Ground-state phase diagram of the 3-state Potts model on the two-sublattice bcc lattice

The infinite two-sublattice bcc lattice consists of the integer points (x, y, z) with all three coordinates even (type A) or all odd (type B), with metric R² = x² + y² + z². Each site has one of 3 colours s, and H = Σ J δ(sᵢ, sⱼ), counting each pair once, with couplings labelled by symmetry class.

class | R² | example | pairs per site
1 | 3 | (0,0,0) to (1,1,1), A–B | 4
2 | 4 | (0,0,0) to (2,0,0), A–A | 3/2
2′ | 4 | (−1,1,1) to (1,1,1), B–B | 3/2

Bound the ground-state energy per site, E₀, for all real J₁, J₂ and J₂′.

With spatial averages P = ⟨δ(sᵢ, sⱼ)⟩, the energy per site is E = 4J₁P₁ + (3/2)J₂P₂ + (3/2)J₂′P₂′. An inequality that holds in every state of a small cluster can be averaged over all the cluster's symmetry images. That makes it a linear constraint on these moments in any configuration, periodic or not. Below, a, b, c, … are the values on a cluster's sites, in order, and brackets give the classes of their pairs.

On the triangle a (0,0,0), b (−1,1,1), c (1,1,1) [ab, ac in class 1; bc in 2′], weights −1, 1, 1 give ⟨Σ N²⟩ = 3 − 4P₁ + 2P₂′ ≥ 1, or L₁ = 1 − 2P₁ + P₂′ ≥ 0. Here N is the total weight of the sites of one colour, and 3 integers with a given sum have the least Σ N² when as equal as possible.
On the triangle a (0,0,0), b (2,0,0), c (1,1,1) [ac, bc in 1; ab in 2], weights 1, 1, −1 give ⟨Σ N²⟩ = 3 − 4P₁ + 2P₂ ≥ 1, or L₂ = 1 − 2P₁ + P₂ ≥ 0.
On the tetrahedron a (0,0,0), b (2,0,0), c (1,−1,1), d (1,1,1) [ac, ad, bc, bd in 1; ab in 2; cd in 2′], unit weights give ⟨Σ N²⟩ = 4 + 8P₁ + 2P₂ + 2P₂′ ≥ 4+1+1, or L₃ = −1 + 4P₁ + P₂ + P₂′ ≥ 0.

These, with the obvious P₁ ≥ 0, P₂ ≥ 0, 1 − P₂ ≥ 0, P₂′ ≥ 0 and 1 − P₂′ ≥ 0, enclose a polytope with 8 vertices. As E is linear, its least value at a vertex bounds E₀ from below.

vertex | k with Lₖ = 0 | P₁ | P₂ | P₂′ | E
I | 1, 2 | 1 | 1 | 1 | (8J₁ + 3J₂ + 3J₂′)/2
II | – | 0 | 1 | 1 | (3J₂ + 3J₂′)/2
III | 1 | 1/2 | 1 | 0 | (4J₁ + 3J₂)/2
IV | 2 | 1/2 | 0 | 1 | (4J₁ + 3J₂′)/2
V | 1, 2 | 1/2 | 0 | 0 | 2J₁
VI | 3 | 1/4 | 0 | 0 | J₁
VII | 3 | 0 | 1 | 0 | 3J₂/2
VIII | 3 | 0 | 0 | 1 | 3J₂′/2

Periodic structures realize these:
I: colour 1 everywhere.
II: colour 1 on type A and colour 2 on type B.
III: colour 1 where x + y + z ≡ 1 mod 4; otherwise colour 2 (4-site cell).
IV: colour 1 where x + y + z ≡ 0 mod 4; otherwise colour 2 (4-site cell).
V: colour 1 where x + y + z ≡ 0, 1 mod 4; otherwise colour 2 (4-site cell).
VI: colour 1 where x + y + z ≡ 1 mod 4; colour 2 for 0; otherwise colour 3 (4-site cell).
VII: colour 1 where x + y + z ≡ 1 mod 4; colour 2 for 3; otherwise colour 3 (4-site cell).
VIII: colour 1 where x + y + z ≡ 0 mod 4; colour 2 for 2; otherwise colour 3 (4-site cell).

As all 8 are realized, the bound is always exact. A realized vertex is a ground state wherever no adjacent vertex (in brackets) is lower, for example:
II: J₁ ≥ 0 (I), J₂′ ≤ 0 (VII), J₂ ≤ 0 (VIII).
III: 4J₁ + 3J₂′ ≥ 0 (I), J₂ ≤ 0 (V), J₁ ≤ 0 (VII).
IV: 4J₁ + 3J₂ ≥ 0 (I), J₂′ ≤ 0 (V), J₁ ≤ 0 (VIII).
V: 4J₁ + 3J₂ + 3J₂′ ≥ 0 (I), J₂ ≥ 0 (III), J₂′ ≥ 0 (IV), J₁ ≤ 0 (VI).
VI: J₁ ≥ 0 (V), 3J₂ ≥ 2J₁ (VII), 3J₂′ ≥ 2J₁ (VIII).
VII: J₂′ ≥ 0 (II), J₁ ≥ 0 (III), 2J₁ ≥ 3J₂ (VI), J₂′ ≥ J₂ (VIII).
VIII: J₂ ≥ 0 (II), J₁ ≥ 0 (IV), 2J₁ ≥ 3J₂′ (VI), J₂ ≥ J₂′ (VII).

The last table starts from the box in which each moment has its own range, and admits the Lₖ by cluster size. It counts the region's vertices and those that a structure realizes. The searches whose results were kept took 0.3 s.

inequalities | vertices | realized | relative volume
none | 8 | 4 | 1.60
up to 3 sites | 8 | 7 | 1.07
up to 4 sites | 8 | 8 | 1.00